Two fermions and an impurity in a one-dimensional trap

Two identical fermions A of mass 1 and an atom B of mass 2 move on a continuous line, each in a harmonic trap with ħ = ω = 1. Pairs repel by gδ(x − x′), with g(AB) = 10. E is the lowest level of even parity of the internal motion, without the centre of mass's ½.

Bounds are rounded outwards (lower ones down, upper ones up). Gaps come from the printed numbers.

In mass-scaled coordinates this is a plane oscillator, where a pair of reduced mass μ makes a δ line of strength γ = g√μ: 10√(2/3) = 8.1650 for AB. Each ordering fills a wedge of angle φ, with cos²φ = (1/2) × (2/3)/1² = 1/3 (54.736°) for AAB and cos²φ = (2/3) × (2/3)/2² = 1/9 (70.529°) for ABA. Free levels are 3, 5, 5, 7, 7, 7, 9, 9, …, and hard cores on all three pairs give 1 + 180°/54.736° in AAB, so 3 ≤ E ≤ 4.289.

In the free state with (1, 1) quanta along and across AA, √π V = 2 × 8.1650 × 2/3 ≈ 10.887, so first order estimates 3 + 10.887/√π = 9.142, beyond even the hard-core value.

Weinstein weakens each line by letting it act on only n Hermite modes. With G their free resolvent, each negative eigenvalue of 1/γ + G(ε) is a level lifted above ε. Take ε = 3.49 and the mode exp(−x²/2), which leaves 2.99 for the motion across. On one line G = Γ(−1.245)/2Γ(−0.745) = −0.4192. Between lines √π G = Σⱼ C(2j, j) 4⁻ʲ cos²ʲφ/(2j + 1 − ε):
AB and the other AB: −1/2.49 − (1/18)/0.49 + (1/216)/1.51 + (5/11664)/3.51 + 4.17×10⁻⁵/5.51 + …, so the whole series gives G = −0.2887.
On the normalized difference of the AB modes, 1/γ + G = 0.1225 − 0.4192 + 0.2887 ≈ −0.0080. Of one free level under 3.49, none can stay, so E ≥ 3.49. At 3.54, 0.046 lifts zero of one, too few.

Rayleigh–Ritz with polynomials in each wedge's polar coordinates gives upper bounds. Gaps are relative to the shift from 3, about 1.15.
n | trial functions | lower | upper | gap | time
1 | hard cores | 3.49 | 4.29 | 70% | 40 ms
2 | hard cores | 4.15 | 4.29 | 12% | 40 ms
4 | 36 | 4.153942 | 4.154016 | 0.0064% | 50 ms
8 | 78 | 4.1539871 | 4.1539897 | 0.00023% | 60 ms
16 | 170 | 4.15398935 | 4.15398954 | 1.7×10⁻⁵% | 0.11 s
So 4.15398935 ≤ E ≤ 4.15398954.

The same methods enclose the other low levels of this symmetry.
level | free | bounds (lower at n = 8) | all cores hard
second | 5 | [5.864843, 5.864845] | 1 + 360°/70.529° ≈ 6.104 in ABA
third | 5 | [6.135818, 6.135833] | 3 + 180°/54.736° ≈ 6.289 in AAB
fourth | 7 | [7.426984, 7.426985] | 1 + 360°/54.736° ≈ 7.577 in AAB
fifth | 7 | [7.836538, 7.836541] | 3 + 360°/70.529° ≈ 8.104 in ABA
sixth | 7 | [8.119902, 8.119952] | 5 + 180°/54.736° ≈ 8.289 in AAB

Scaling all couplings:
g(AB) | lower at n = 16 | upper
1 | 3.4656717 | 3.4656718
5 | 4.0236333 | 4.0236335
20 | 4.2215862 | 4.2215865
100 | 4.2752880 | 4.2752882